Casimir bounds for Mn₁₃Cr₂ as a 15-site fragment of the face-centred cubic lattice

Sites 1, 2, 4, 6…15 are Mn²⁺ (s = 5/2); sites 3, 5 are Cr³⁺ (s = 3/2). H = Σ J Sᵢ·Sⱼ over 26 bonds (model values, cm⁻¹):
J = 12 on 1–3, 2–3, 3–8, 3–9, 5–6, 5–7, 5–14, 5–15
J = 8 on 3–10, 5–13
J = 2 on 1–8, 2–9, 4–10, 4–13, 6–14, 7–15, 8–10, 9–10, 13–14, 13–15
J = 1 on 4–11, 4–12, 10–11, 10–12, 11–13, 12–13
Bound E₀, the lowest of its 2.1×10¹¹ energies, by splitting H into solvable pieces.

Bounds, including those in the coupled state's steps, are rounded outwards (lower ones down, upper ones up). Gaps, the slack and its shares come from the printed numbers.

If H is a sum of pieces, E₀ is at least the sum of their lowest eigenvalues. S(A) sums the spins on the sites A, so S(A)² = Σ s(s+1) + 2Σ Sᵢ·Sⱼ. Two such spins of sizes a and b, coupled to c (written a ⊗ b → c), have S(A)·S(B) = [c(c+1) − a(a+1) − b(b+1)]/2. Images are under the 16 symmetries generated by (11 12), (6 7)(14 15), (1 2)(8 9) and (1 6)(2 7)(3 5)(8 14)(9 15)(10 13).

Minimizing each bond, E₀ ≥ −8×12×(3/2)×(5/2 + 1) − 10×2×(5/2)×(5/2 + 1) − 2×8×(3/2)×(5/2 + 1) − 6×(5/2)×(5/2 + 1) = −815.5. That would need S₁₀·S(3,4,8,9,11,12) = −5.25 − 5×8.75 = −49, below its minimum −37.5.

A star is a site with some of its neighbours. A linear program shares the couplings among stars:
  8 S₃·S(1,2,8,9,10) ≥ −8×(3/2)×(25/2 + 1) = −162; likewise S₅·S(6,7,13,14,15)
  S₁₀·S(4,8,9,11,12) ≥ −(5/2)×(25/2 + 1) = −33.75; likewise S₁₃·S(4,11,12,14,15)
  3 S₃·S(1,2,8,9) ≥ −3×(3/2)×(10 + 1) = −49.5; likewise S₅·S(6,7,14,15)
  S₄·S(10,11,12,13) ≥ −(5/2)×(10 + 1) = −27.5
  S₈·S(1,3,10) ≥ −(5/2)×(13/2 + 1) = −18.75; likewise S₉·S(2,3,10), S₁₄·S(5,6,13) and S₁₅·S(5,7,13)
  S₁·S(3,8) ≥ −(5/2)×(4 + 1) = −12.5; likewise S₂·S(3,9), S₆·S(5,14) and S₇·S(5,15)
Pairs in several pieces get their full J: 8 + 3 + 1 = 12 on 1–3, 3–8; 2×1 = 2 on 1–8, 4–10, 8–10 (and pairs equivalent by symmetry). So E₀ ≥ −2×162 − 2×33.75 − 2×49.5 − 27.5 − 4×18.75 − 4×12.5 = −643. No weights do better: ⟨Sᵢ·Sⱼ⟩ = −4.4375 on 1–3; −8.0625 on 1–8; −3.8125 on 3–8; −3.75 on 3–10; −7.5 on 4–10; −6.25 on 4–11, 10–11; −6.875 on 8–10 (and images) obeys all such inequalities at this energy. But it makes S(4,10,11)² = 26.25 + 2×(−7.5 − 2×6.25) = −13.75, below its minimum 0.75.

Adding triangles:
  4 S₃·S(1,2,8,9,10) ≥ −4×(3/2)×(25/2 + 1) = −81; likewise S₅·S(6,7,13,14,15)
  4 S₃·S(1,2,8,9) ≥ −4×(3/2)×(10 + 1) = −66; likewise S₅·S(6,7,14,15)
  0.5 S₁₀·S(4,11,12) ≥ −0.5×(5/2)×(15/2 + 1) = −10.625; likewise S₁₃·S(4,11,12)
  S(1,3,8)² ≥ (1/2)×(3/2) = 0.75; likewise S(2,3,9)², S(5,6,14)² and S(5,7,15)²
  2 S₃·S(1,2) ≥ −2×(3/2)×(5 + 1) = −18; likewise S₅·S(6,7)
  S(3,8,10)² ≥ (1/2)×(3/2) = 0.75; likewise S(3,9,10)², S(5,13,14)² and S(5,13,15)²
  0.5 S₄·S(10,13) ≥ −0.5×(5/2)×(5 + 1) = −7.5
  0.25 S(4,10,11)² ≥ 0.25×(1/2)×(3/2) = 0.1875; likewise S(4,10,12)², S(4,11,13)² and S(4,12,13)²
Pairs in several pieces get their full J: 2×4 + 2×2 = 12 on 1–3, 3–8; 4 + 2×2 = 8 on 3–10; 4×0.5 = 2 on 4–10; 2×0.5 = 1 on 4–11, 10–11 (and pairs equivalent by symmetry). Subtract the squares' s(s+1) terms, 8×3.75 + 19×8.75 = 196.25. So E₀ ≥ −2×81 − 2×66 − 2×10.625 + 4×0.75 − 2×18 + 4×0.75 − 7.5 + 4×0.1875 − 196.25 = −548.25. Bicliques such as S(10,13)·S(4,11,12) gain nothing.

S(A)², S(B)² and S(A)·S(B) commute, so mixed pieces are solvable too, bonded or not:
  −0.15 S(1,8)·S(2,4,9,10) + 0.05 S(1,8)² + 0.075 S(2,4,9,10)² is least at 5 ⊗ 5 → 10: −0.15×25 + 0.05×30 + 0.075×30 = 0 [4 images]
  7 S₃·S(1,2,8,9,10) + 0.5 S(1,2,8,9,10)² is least at 3/2 ⊗ 21/2 → 9: 7×(−17.25) + 0.5×120.75 = −60.375 [2 images]
  −0.95 S₁·S(2,3,9,10) + 0.25 S(2,3,9,10)² is least at 5/2 ⊗ 4 → 13/2: −0.95×10 + 0.25×20 = −4.5 [4 images]
  −0.55 S(1,2)·S(8,9,10) + 0.1 S(1,2)² + 0.25 S(8,9,10)² is least at 5 ⊗ 11/2 → 21/2: −0.55×27.5 + 0.1×30 + 0.25×35.75 = −3.1875 [2 images]
  3.55 S₃·S(1,2,8,9) + 0.3 S(1,2,8,9)² is least at 3/2 ⊗ 8 → 13/2: 3.55×(−13.5) + 0.3×72 = −26.325 [2 images]
  S(11,12)·S(4,10,13) + 0.85 S(4,10,13)² is least at 5 ⊗ 7/2 → 3/2: (−21) + 0.85×15.75 = −7.6125
  0.95 S₃·S(1,2,8) + 0.1 S(1,2,8)² is least at 3/2 ⊗ 13/2 → 5: 0.95×(−11.25) + 0.1×48.75 = −5.8125 [4 images]
  −1.8 S₈·S₉ ≥ −1.8×(5/2)×(5/2) = −11.25; likewise S₁₄·S₁₅
  −1.7 S₁₀·S₁₃ ≥ −1.7×(5/2)×(5/2) = −10.625
Pairs in several pieces get their full J: 1 + 0.6 + 3×0.2 − 2×0.15 − 2×0.95 = 0 on 1–2; 7 + 3.55 + 2×0.95 + 0.5 − 0.95 = 12 on 1–3; 0.15 − 0.15 = 0 on 1–4, 4–8; 1 + 0.6 + 0.5 + 0.2 + 0.15 + 0.1 − 0.55 = 2 on 1–8; 1 + 0.6 + 0.2 − 2×0.15 − 0.55 − 0.95 = 0 on 1–9; 1 + 0.5 + 0.15 − 0.15 − 0.55 − 0.95 = 0 on 1–10; 7 + 3.55 + 0.95 + 0.5 = 12 on 3–8; 7 + 2×0.5 = 8 on 3–10; 1.7 + 2×0.15 = 2 on 4–10; 1 + 0.6 + 0.5 − 2×0.15 − 1.8 = 0 on 8–9; 1 + 2×0.5 + 0.15 − 0.15 = 2 on 8–10; 1.7 − 1.7 = 0 on 10–13 (and pairs equivalent by symmetry). Subtract the squares' s(s+1) terms, 17.65×8.75 + 1×3.75 = 158.1875. So E₀ ≥ −2×60.375 − 4×4.5 − 2×3.1875 − 2×26.325 − 7.6125 − 4×5.8125 − 2×11.25 − 10.625 − 158.1875 = −419.95.

Any state's mean energy bounds E₀ from above. A collinear state with 3, 4, 5, 11, 12 down frustrates 1–8, 2–9, 4–11, 4–12, 6–14, 7–15, 8–10, 9–10, 13–14, 13–15 and gives −8×45 − 2×30 − 2×12.5 − 4×6.25 + 2×6.25 + 8×12.5 = −357.5. In a coupled state Sᵢ acts as gᵢS(A) (projection theorem), with g = 1 at first. Joining A to B adds the energy K times the product S(A)·S(B), where K = Σ J gᵢgⱼ over the bonds between them:
  Align S(1,2,8,9) to 10: g = 1/4, inner bonds 2×2×6.25 = 25.
  Align S(5,11,12) to 13/2: g = 3/13 for s = 3/2 and 5/13 for s = 5/2.
  Align S(6,7,14,15) to 10: g = 1/4, inner bonds 2×2×6.25 = 25.
  Align S(10,13) to 5: g = 1/2.
  S₄ with S(10,13), 5/2 ⊗ 5 → 5/2: product (8.75 − 8.75 − 30)/2 = −15, K = 2×2×(1/2) = 2, energy −30; g scales by (8.75 − 15)/8.75 = −5/7 and 12/7.
  S(4,10,13) with S(6,7,14,15), 5/2 ⊗ 10 → 25/2: product (168.75 − 8.75 − 110)/2 = 25, K = 2×2×(1/4)×(6/7) = 6/7, energy 150/7; g scales by (8.75 + 25)/168.75 = 1/5 and 4/5.
  S(1,2,8,9) with S₃, 10 ⊗ 3/2 → 17/2: product (80.75 − 110 − 3.75)/2 = −16.5, K = 4×12×(1/4) = 12, energy −198; g scales by (110 − 16.5)/80.75 = 22/19 and −3/19.
  S(4,6,7,10,13,14,15) with S(5,11,12), 25/2 ⊗ 13/2 → 6: product (42 − 168.75 − 48.75)/2 = −87.75, K = 2×1×(−1/7)×(5/13) + 4×12×(1/5)×(3/13) + 4×1×(6/35)×(5/13) + 8×(6/35)×(3/13) = 94/35, energy −16497/70; g scales by (168.75 − 87.75)/42 = 27/14 and −13/14.
  S(1,2,3,8,9) with S(4,5,6,7,10…15), 17/2 ⊗ 6 → 29/2: product (224.75 − 80.75 − 42)/2 = 51, K = 8×(−3/19)×(81/245) + 2×2×(11/38)×(81/245) = −162/4655, energy < −1.77.
So E₀ ≤ 2×25 − 30 + 150/7 − 198 − 16497/70 − 1.77 < −394.01, with S = 29/2.

method | certified E₀ | relative gap to −404.73
26 bonds | ≥ −815.50 | 101%
+ 205 stars | ≥ −643.00 | 59%
+ 12 triangles | ≥ −548.25 | 35%
+ 13 bicliques | ≥ −548.25 | 35%
22 pieces as above | ≥ −419.95 | 3.8%
best mixed pieces found on pairs, ≤ 6 connected sites, stars or bicliques (0.3 s) | ≥ −419.63 | 3.7%
SDP, ⟨O†O⟩ ≥ 0 for O linear in the spins (29 moments, <0.1 s) | ≥ −556.67 | 38%
SDP, O quadratic (946 moments, 0.9 s) | ≥ −407.76 | 0.75%
collinear | ≤ −357.50 | 12%
coupled | ≤ −394.01 | 2.6%
matrix-product state (80 multiplets kept, S = 31/2, 8 s) | ≤ −404.73 | 0

Uncertified ⟨Sᵢ·Sⱼ⟩, averaged over images, in the matrix-product state (coupled state in brackets): −4.08 (−4.09) on 1–3, 5.13 (6.25) on 1–8, −3.71 (−4.09) on 3–8, −1.67 (−3.07) on 3–10, −7.25 (−7.50) on 4–10, 5.96 (4.82) on 4–11, −0.19 (5.12) on 8–10, −6.61 (−5.79) on 10–11. The last split's slack, −404.73 + 419.95 = 15.22, divides among its pieces by how far their means in that state (from unrounded correlations) exceed their minima:
piece | mean | minimum | share with images
−0.95 S₁·S(2,3,9,10) + 0.25 S(2,3,9,10)² | −3.27 | −4.5 | 32%
3.55 S₃·S(1,2,8,9) + 0.3 S(1,2,8,9)² | −25.02 | −26.325 | 17%
7 S₃·S(1,2,8,9,10) + 0.5 S(1,2,8,9,10)² | −59.25 | −60.375 | 15%
0.95 S₃·S(1,2,8) + 0.1 S(1,2,8)² | −5.36 | −5.8125 | 12%
S(11,12)·S(4,10,13) + 0.85 S(4,10,13)² | −6.46 | −7.6125 | 8%
−0.15 S(1,8)·S(2,4,9,10) + 0.05 S(1,8)² + 0.075 S(2,4,9,10)² | 0.28 | 0 | 7%
−0.55 S(1,2)·S(8,9,10) + 0.1 S(1,2)² + 0.25 S(8,9,10)² | −2.64 | −3.1875 | 7%
−1.7 S₁₀·S₁₃ | −10.41 | −10.625 | 1%
−1.8 S₈·S₉ | −11.248 | −11.25 | <0.5%
Rounding makes the shares total 99%.